Uncertainty principles compared for a three-term power-law potential in three dimensions

(a) A particle in three dimensions has H = −∇² + V with V = r³ − 2r² − 2/r (ħ²/2m = 1). E₀ is its lowest energy with angular momentum ℓ = 1. Find which inequalities for the kinetic energy T bound E₀, and how well.
(b) As in (a), with V = r³ − 2r² − 10/r.

Bounds are rounded outwards (lower ones down, upper ones up). Gaps and percentages come from the rounded numbers as printed.

(a) Writing ψ = rYf(r), with Y a spherical harmonic, makes f a radial function in 5 dimensions, with ∇²f = f″ + 4f′/r and weight r⁴.

The radial field r^q has divergence (q + 4)r^(q − 1), so Cauchy–Schwarz gives 4T⟨r^(2q)⟩ ≥ (q + 4)²⟨r^(q − 1)⟩². The power means ⟨r^k⟩^(1/k) grow with k.

Hardy, q = −1. T ≥ (9/4)⟨1/r²⟩, so H ≥ U = r³ − 2r² − 2/r + 9/(4r²), and
  r²(U + 37/25) = r⁵ − 2r⁴ + 37r²/25 − 2r + 9/4 = (r − 29/20)²(r³ + 9r²/10 + 203r/400 + 2119/2000) + 177r/32000 + 17921/800000 ≥ 0
gives E₀ ≥ −37/25 = −1.48.

Coulomb, q = 0. With s = 1/⟨1/r⟩, T ≥ 4/s². But ⟨r²⟩ ≥ s² points the wrong way for −2r², so the minimum of s³ − 2s² − 2/s + 4/s², about −0.7122, is not shown to be a bound.

Heisenberg, q = 1. With s = √⟨r²⟩, T ≥ 25/(4s²). But ⟨1/r⟩ ≥ 1/s points the wrong way for −2/r, so the minimum of s³ − 2s² − 2/s + 25/(4s²), about 0.1191, is not shown to be a bound.

Sharing T. A share α holds off the attraction, as αT − 2⟨1/r⟩ ≥ −1/(4α) by q = 0, and the rest uses q = 1, with s = √⟨r²⟩ and T ≥ 25/(4s²). The best share is near 0.34. For α = 1/3 the rest is at least F = s³ − 2s² + 25/(6s²), and
  s²(F − 9/16) = s⁵ − 2s⁴ − 9s²/16 + 25/6 = s(s − 5/3)²(s² + 4s/3 + 5/3) + (625/486)(s − 9/5)² + 13s²/3888 ≥ 0
gives E₀ ≥ −3/4 + 9/16 = −3/16 > −0.19.

Upper bound. The mean energy of any trial state is at least E₀. The state f = e^(−a²r²/2) has ⟨rⁿ⁺²⟩/⟨rⁿ⟩ = (n + 5)/(2a²) and ⟨r⟩ = 8/(3√π·a), and kinetic energy 5a²/2. So ⟨H⟩ = 5a²/2 + 8/(√π·a³) − 5/a² − 8a/(3√π), which has a minimum near a = 1.00, and a = 1 gives E₀ ≤ 5/2 + 8/√π − 5 − 8/(3√π) = 16/(3√π) − 5/2 < 0.51.

So −0.19 ≤ E₀ ≤ 0.51, a gap of 28% of the kinetic energy (2.48). Numerically (uncertified) E₀ ≈ 0.480. On the same scale the lower bounds −1.48 and −0.19 miss it by 79% and 27%, and the upper by 1.2%.

(b) Hardy, q = −1. T ≥ (9/4)⟨1/r²⟩, so H ≥ U = r³ − 2r² − 10/r + 9/(4r²), and
  r²(U + 183/16) = r⁵ − 2r⁴ + 183r²/16 − 10r + 9/4 = (r − 1/2)²[r(r − 1)² + (r − 9/8)² + 11/64] + 9(r − 11/24)² ≥ 0
gives E₀ ≥ −183/16 > −11.438.

Coulomb, q = 0. With s = 1/⟨1/r⟩, T ≥ 4/s². But ⟨r²⟩ ≥ s² points the wrong way for −2r², so the minimum of s³ − 2s² − 10/s + 4/s², about −7.066, is not shown to be a bound.

Heisenberg, q = 1. With s = √⟨r²⟩, T ≥ 25/(4s²). But ⟨1/r⟩ ≥ 1/s points the wrong way for −10/r, so the minimum of s³ − 2s² − 10/s + 25/(4s²), about −5.178, is not shown to be a bound. Numerically it lies above E₀.

Sharing T. A share α holds off the attraction, as αT − 10⟨1/r⟩ ≥ −25/(4α) by q = 0, and the rest uses q = 1, with s = √⟨r²⟩ and T ≥ 25/(4s²). The best share is near 1. For α = 99/100 the rest is at least F = s³ − 2s² + 1/(16s²), and
  s²(F + 32/27) = s⁵ − 2s⁴ + 32s²/27 + 1/16 = s²(s − 4/3)²(s + 2/3) + 1/16 ≥ 0
gives E₀ ≥ −625/99 − 32/27 = −2227/297 > −7.499.

Upper bound. The state f = e^(−ar) has ⟨rⁿ⁺¹⟩/⟨rⁿ⟩ = (n + 5)/(2a), and kinetic energy a². So ⟨H⟩ = a² + 105/(4a³) − 15/a² − 5a, which has a minimum near a = 2.53, and a = 5/2 gives E₀ ≤ 25/4 + 42/25 − 12/5 − 25/2 = −697/100 = −6.97.

A more flexible state does better. Take f = (1 − 3r/10)φ with φ = e^(−2r), so that f′/φ = 3r/5 − 23/10. Averaging over the normalized φ², ⟨rⁿ⁺¹⟩/⟨rⁿ⟩ = (n + 5)/4, so ⟨1/r⟩ = 1, ⟨r⟩ = 5/4, ⟨r²⟩ = 15/8, ⟨r³⟩ = 105/32, ⟨r⁴⟩ = 105/16 and ⟨r⁵⟩ = 945/64. Then
  norm = ⟨9r²/100 − 3r/5 + 1⟩ = 27/160 − 3/4 + 1 = 67/160
  kinetic = ⟨9r²/25 − 69r/25 + 529/100⟩ = 27/40 − 69/20 + 529/100 = 503/200
  potential = ⟨9r⁵/100 − 39r⁴/50 + 11r³/5 − 2r² − 9r/10 + 6 − 10/r⟩ = 1701/1280 − 819/160 + 231/32 − 15/4 − 9/8 + 6 − 10 = −6971/1280
and E₀ ≤ (503/200 − 6971/1280)/(67/160) = −18759/2680 < −6.999.

So −7.499 ≤ E₀ ≤ −6.999, a gap of 8.1% of the kinetic energy (6.16). Numerically (uncertified) E₀ ≈ −7.0137. On the same scale the lower bounds −11.438 and −7.499 miss it by 72% and 7.9%, and the upper bounds −6.970 and −6.999 by 0.71% and 0.24%.